Closed-form bounds for an open chain of 9 sites in the Hubbard model

The nine sites have one orbital each, and the eight bonds are 1–2–…–9. The Hamiltonian is H = −t Σ hᵢⱼ + U Σ nᵢ↑nᵢ↓, where hᵢⱼ = Σσ (c†ᵢσ cⱼσ + h.c.) hops along a bond. Here t = 1 and U = 12, so energies are in units of t.

We bracket E₀, the lowest energy of this finite lattice model with nine electrons, from the bond graph and its spectrum. Working figures are rounded, while bounds come from interval arithmetic.

Bounds are rounded outwards (lower ones down, upper ones up), and working figures to the nearest. Gaps and percentages come from the printed bounds, and a percentage after “at least” is rounded down.

The graph is bipartite, with the five sites 1, 3, 5, 7 and 9 on one sublattice and four on the other, so by Lieb's theorem the ground state has spin 1/2. Its adjacency matrix A has one zero eigenvalue, and the others are ±x, where y = x² solves y⁴ − 8y³ + 21y² − 20y + 5 = 0. So x = 1.9021, 1.6180, 1.1756 and 0.6180. Dropping the repulsion gives E₀ ≥ −2Σx ≥ −10.628.

Langer and Mattis's bound splits H − 27 by spin, into two copies of Tσ + 3Σsᵢ(nᵢσ − ½), where Tσ is one spin's hopping and sᵢ = 2nᵢ,−σ − 1 = ±1 is conserved. With s the diagonal matrix of those signs, each is at least −½tr√(A² + 9 − 3(As + sA)). Changing sign on one sublattice reverses only the last term, so by concavity it can be dropped:
E₀ ≥ 27 − tr√(A² + 9) ≈ 27 − 2(3.5522 + 3.4085 + 3.2221 + 3.0630) − 3 = −2.4916, and the certified bound is E₀ ≥ −2.492.

Counting closed walks avoids the eigenvalues. From tr A² = 16, Jensen's inequality gives E₀ ≥ 27 − 9√(16/9 + 9) ≥ −2.547. The graph has eight bonds, seven two-bond paths and six three-bond paths, so tr A⁴ = 2×8 + 4×7 = 44 and tr A⁶ = 2×8 + 12×7 + 6×6 = 136. The Gauss rule with these moments of y = x² has nodes at the roots of 7y² − 26y + 12, 0.540 and 3.174, with weights 4.771 and 4.229. It can only overestimate √(y + 9), whose fourth derivative is negative, so E₀ ≥ −2.492, which recovers 100% of the 0.055 that Jensen lost at these digits.

For upper bounds, let the two spins fill the negative levels of −A with opposite staggered potentials ±Δ. At Δ = 5.9, with ω = √(x² + Δ²), each eigenvalue ±x contributes −x²/ω to the hopping energy and Δ/ω to the total staggered moment.

x | eigenvalues | ω | x²/ω | Δ/ω
1.9021 | 2 | 6.1990 | 0.5836 | 0.9518
1.6180 | 2 | 6.1178 | 0.4279 | 0.9644
1.1756 | 2 | 6.0160 | 0.2297 | 0.9807
0.6180 | 2 | 5.9323 | 0.0644 | 0.9946
0.0000 | 1 | 5.9000 | 0.0000 | 1.0000

The hopping energy is −2.6112, and the moment per site is m = 0.97589. Each site's double occupancy is (1 − mᵢ²)/4, and uneven moments only lower the total, so this spin-density wave's repulsion is at most 27(1 − m²) ≈ 1.2862, and E₀ ≤ −1.324.

A product of singlets puts the two-electron ground state on 2–3, 4–5, 6–7 and 8–9 (6 − √40 = −0.3246 each), and leaves one electron on site 1. The other four bonds average to zero, so E₀ ≤ −1.298.

With the spin-density wave, −2.492 ≤ E₀ ≤ −1.324, a gap of 88% of that state's binding energy from separate sites. A Lanczos vector over 15,876 determinants reaches −1.862, so at least 46% of that gap is on the upper side. The ground state is also a trial state at any other U′, with energy E₀ + (U′ − 12)D, where D = Σ⟨nᵢ↑nᵢ↓⟩. Langer and Mattis's bound is −3.865 at U′ = 7 and −1.235 at U′ = 25.5, so (−1.235 + 1.862)/13.5 ≤ D ≤ (−1.862 + 3.865)/5. The mean double occupancy D/9 therefore lies between 0.005 and 0.045.